Slowest relaxation of a stirred mixture of 4 species

N particles react by
2A ⇌ A + C, k = 2 forward, 6 back
2A ⇌ B + D, k = 2 forward, 9 back
A + C ⇌ B + D, k = 4 forward, 6 back
A + D ⇌ 2D, k = 6 forward, 9 back
2B ⇌ 2C, k = 3 forward, 3 back
B + C ⇌ 2D, k = 8 forward, 2 back
at rates k·nn′/N, or k·n(n − 1)/N for like reactants. Bound the master equation's least nonzero decay rate Δ, over all compositions, as N → ∞.

All bounds are rounded outwards (lower ones down, upper ones up). The percentage width comes from the printed bounds.

Write dp/dt = −Hp/N. Detailed balance holds at A:B:C:D = 3:1:1:2, so H is similar to a sum of positive terms hᵢⱼ, one for each pair of particles. Two particles: H = [[8,−6,−9], [−4,10,−6], [−4,−4,15]] on AA,AC,BD; H = [[6,0,−18], [0,8,−4], [−6,−8,22]] on AD,BC,DD; H = [[6,−6], [−6,6]] on BB,CC; and H = 0 on any other pair. So a pair term has norm at most 28.393.

Upper bounds. The fractions obey a′ = −6a² + 2ac − 6ad + 24bd + 9d², b′ = 2a² + 4ac − 6b² − 8bc − 15bd + 6c² + 2d², c′ = 2a² − 10ac + 6b² − 8bc + 6bd − 6c² + 2d², d′ = 2a² + 4ac + 6ad + 16bc − 15bd − 13d². Near an equilibrium, linear observables are eigenfunctions up to an error of order 1/√N, so each nonzero eigenvalue x of the linearized dynamics is at least Δ. Its matrix is minus the Jacobian. For example, by composition A:B:C:D,
3:1:1:2 has [[46,−48,−6,−42], [−16,50,−16,7], [−2,−16,50,−14], [−28,14,−28,49]]/7, x(7x − 52)(7x² − 143x + 588) = 0, so Δ ≤ 5.706.

Lower bounds. H² sums products of pair terms that coincide (≥ 0), share one particle (T) or are disjoint (R ≥ 0). If T + tR ≥ κH for n particles and some fixed t, averaging over the n-subsets of N particles gives T + tR(n − 3)/(N − 3) ≥ κH(N − 2)/(n − 2). For large N the left side is at most H², so Δ ≥ κ/(n − 2).

Lower bounds on Δ as n grows. Knabe's version uses only the n-particle gap ε and the pair term's norm, and the other columns are κ/(n − 2):
n | largest matrix | gap ε of H ≥ | Knabe (ε − 28.393)/(n − 2) | t = 0 | t = 1 | t = 100 | seconds
3 | 20 | 1.527 | none | fails (≈ −17) | fails (≈ −17) | fails (≈ −17) | 0.02
4 | 35 | 5.642 | none | fails (≈ −8.4) | fails (≈ −6.3) | fails (≈ −2.0) | 0.02
5 | 56 | 11.31 | none | fails (≈ −4.9) | fails (≈ −2.2) | 5.43 | 0.03
7 | 120 | 25.59 | none | fails (≈ −2.0) | 1.51 | 5.609 | 0.06
10 | 286 | 43.1 | 1.83 | fails (≈ −0.12) | 3.00 | 5.654 | 0.3

So 5.654 ≤ Δ ≤ 5.706, a width of 0.91% of the upper bound. A worst state (uncertified) at n = 10, t = 100 has mean composition 39:19:13:29%, against 43:14:14:29% for the best equilibrium above.